Counting the bound states of the well e^(−r) + r²e^(−4r)

In the continuum in three dimensions, H = −∇² + V(r) (ħ = 1, mass ½), with V(r) = −100(e^(−r) + r²e^(−4r)). For E = 0, −10 and −26, limit the number N(ℓ) of levels below E with angular momentum ℓ, and the total Σ(2ℓ + 1)N(ℓ).

Limits and their constants are rounded outwards to the digits shown (lower ones down, upper ones up), before being turned into whole counts. The tables' limits and the percentages come from the printed numbers.

In t = ln r, N(ℓ) counts the levels of −d²/dt² − q below −λ², where λ = ℓ + ½ and q = r²(E − V). At E = 0, q = 100r²e^(−r) + 100r⁴e^(−4r), which peaks at r ≈ 2.0. As q ≤ 54.7 ≤ 7.5², only ℓ ≤ 6 can count (Hardy). Each nodal interval needs its own share of ∫q₊^p dt, where q₊ = max(q, 0) (Bargmann for p = 1, otherwise Glaser–Martin–Grosse–Thirring):
∫q₊ dt = 3275/32 ≈ 102.34, times 1/2, gives N ≤ 51.18/λ
∫q₊² dt = 1280116023/327680 ≈ 3906.6, times 3/16, gives N ≤ 732.5/λ³
∫q₊⁴ dt ≈ 8228900, times 945/8192, gives N ≤ 949300/λ⁷
∫√q₊ dt ≈ 20.231, times 2/π, gives N ≤ 12.88, as V is monotonic (Calogero–Cohn)
Solvable wells in t, with y ∝ r^b, give both limits. Morse's c + A(2y − y²) has ⌈(√A − √(λ² − c))/|b| − ½⌉ levels. Pöschl and Teller's c + Ay/(1 + y)² has ⌈(√(A + b²/4) − 2√(λ² − c))/b − ½⌉ levels. A negative count means none. Interval arithmetic proves:
(a) Aimed at ℓ = 4, y = √(r/2) allows q ≥ −116.87 + 170(2y − y²), so N ≥ ⌈25.576 − 2√(λ² + 116.87)⌉.
(b) Aimed at ℓ = 0, y = (r/1.5)² allows q ≥ −4.43 + 200y/(1 + y)², so N ≥ ⌈6.588 − √(λ² + 4.43)⌉.
(c) Aimed at ℓ = 4, y = (r/1.8)² allows q ≤ 1.42 + 224y/(1 + y)², so N ≤ ⌈7.000 − √(λ² − 1.42)⌉ for λ² > 1.42.
(d) Aimed at ℓ = 0, y = (r/1.7)² allows q ≤ 0.1 + 244y/(1 + y)², so N ≤ ⌈7.327 − √(λ² − 0.1)⌉.
The table has the three integral limits that depend on λ, which are to be rounded down, and the lettered ones, which are to be rounded up. Then come the range that all the limits prove, Calogero and Cohn's included, and the true N from a validated node count.
ℓ | p=1 | p=2 | p=4 | (a) | (b) | (c) | (d) | proved | N
0 | 102.4 | 5860 | 122000000 | 3.93 | 4.42 | none | 6.94 | 5–7 | 6
1 | 34.2 | 218 | 55600 | 3.74 | 4.003 | 6.09 | 5.87 | 5–6 | 5
2 | 20.5 | 46.9 | 1560 | 3.38 | 3.31 | 4.81 | 4.85 | 4–5 | 5
3 | 14.7 | 17.1 | 148 | 2.84 | 2.50 | 3.71 | 3.85 | 3–4 | 4
4 | 11.4 | 8.04 | 25.5 | 2.15 | 1.62 | 2.67 | 2.84 | 3 | 3
5 | 9.31 | 4.41 | 6.24 | 1.31 | 0.69 | 1.64 | 1.84 | 2 | 2
6 | 7.88 | 2.67 | 1.94 | 0.34 | −0.25 | 0.62 | 0.84 | 1 | 1
The total, 136, is bracketed by 5 + 15 + 20 + 21 + 27 + 22 + 13 = 123 and 7 + 18 + 25 + 28 + 27 + 22 + 13 = 140. For ℓ ≤ 6, Bargmann alone allows 691, and all the integrals 321. Numerically, as λ rises from ½, N drops at λ ≈ 1.4218, 2.6538, 3.8010, 4.8866, 5.9235 and 6.9201. These have Σλ ≈ 25.6068 and Σλ³ ≈ 732.397, which are 50% and 99.99% of their Lieb–Thirring limits, 51.18 and 732.5.

At E = −10, q = 10r²(−1 + 10e^(−r) + 10r²e^(−4r)), which peaks at r ≈ 1.3 and vanishes at 2.31. As q ≤ 30.79 ≤ 6.5², only ℓ ≤ 5 can count. The integrals are about 42.766, 920.21, 616340 and 11.347, so N ≤ 21.39/λ, 172.6/λ³, 71100/λ⁷ and 7.23.
(a) Aimed at ℓ = 4, y = (r/1.3)^(5/4) allows q ≥ −4.76 + 35(2y − y²), so N ≥ ⌈4.232 − 4√(λ² + 4.76)/5⌉.
(b) Aimed at ℓ = 0, y = (r/1.3)^(3/2) allows q ≥ −0.69 + 31(2y − y²), so N ≥ ⌈3.211 − 2√(λ² + 0.69)/3⌉.
(c) Aimed at ℓ = 4, y = (r/1.2)³ allows q ≤ 8.4 + 92y/(1 + y)², so N ≤ ⌈2.737 − 2√(λ² − 8.4)/3⌉ for λ² > 8.4.
(d) Aimed at ℓ = 0, y = (r/0.94)^(5/2) allows q ≤ 0.22 + 164y/(1 + y)², so N ≤ ⌈4.647 − 4√(λ² − 0.22)/5⌉.
ℓ | p=1 | p=2 | p=4 | (a) | (b) | (c) | (d) | proved | N
0 | 42.8 | 1390 | 9110000 | 2.44 | 2.56 | none | 4.51 | 3–5 | 3
1 | 14.3 | 51.2 | 4170 | 2.11 | 2.06 | none | 3.51 | 3–4 | 3
2 | 8.56 | 11.1 | 117 | 1.57 | 1.45 | none | 2.69 | 2–3 | 2
3 | 6.12 | 4.03 | 11.1 | 0.93 | 0.81 | 1.43 | 1.88 | 1–2 | 2
4 | 4.76 | 1.90 | 1.91 | 0.23 | 0.16 | 0.45 | 1.07 | 1 | 1
5 | 3.89 | 1.04 | 0.47 | −0.51 | −0.50 | −0.37 | 0.27 | 0 | 0
The total, 45, is bracketed by 3 + 9 + 10 + 7 + 9 = 38 and 5 + 12 + 15 + 14 + 9 = 55.

At E = −26, q = 2r²(−13 + 50e^(−r) + 50r²e^(−4r)), which peaks at r ≈ 0.84 and vanishes at 1.38. As q ≤ 13.85 ≤ 4.5², only ℓ ≤ 3 can count. The integrals are about 17.244, 163.89, 21939 and 6.9838, so N ≤ 8.622/λ, 30.73/λ³, 2531/λ⁷ and 4.45.
(a) Aimed at ℓ = 0, y = (r/0.84)^(3/2) allows q ≥ −0.8 + 14(2y − y²), so N ≥ ⌈1.994 − 2√(λ² + 0.8)/3⌉.
(b) Aimed at ℓ = 2, y = (r/0.77)⁴ allows q ≤ 4.31 + 44y/(1 + y)², so N ≤ ⌈1.233 − √(λ² − 4.31)/2⌉ for λ² > 4.31.
(c) Aimed at ℓ = 0, y = (r/0.67)^(5/2) allows q ≤ 0.12 + 64y/(1 + y)², so N ≤ ⌈2.739 − 4√(λ² − 0.12)/5⌉.
ℓ | p=1 | p=2 | p=4 | (a) | (b) | (c) | proved | N
0 | 17.3 | 246 | 324000 | 1.31 | none | 2.46 | 2–3 | 2
1 | 5.75 | 9.11 | 149 | 0.82 | none | 1.58 | 1–2 | 1
2 | 3.45 | 1.97 | 4.15 | 0.22 | 0.54 | 0.76 | 1 | 1
3 | 2.47 | 0.72 | 0.40 | −0.42 | −0.17 | −0.04 | 0 | 0
The total, 10, is bracketed by 2 + 3 + 5 = 10 and 3 + 6 + 5 = 14.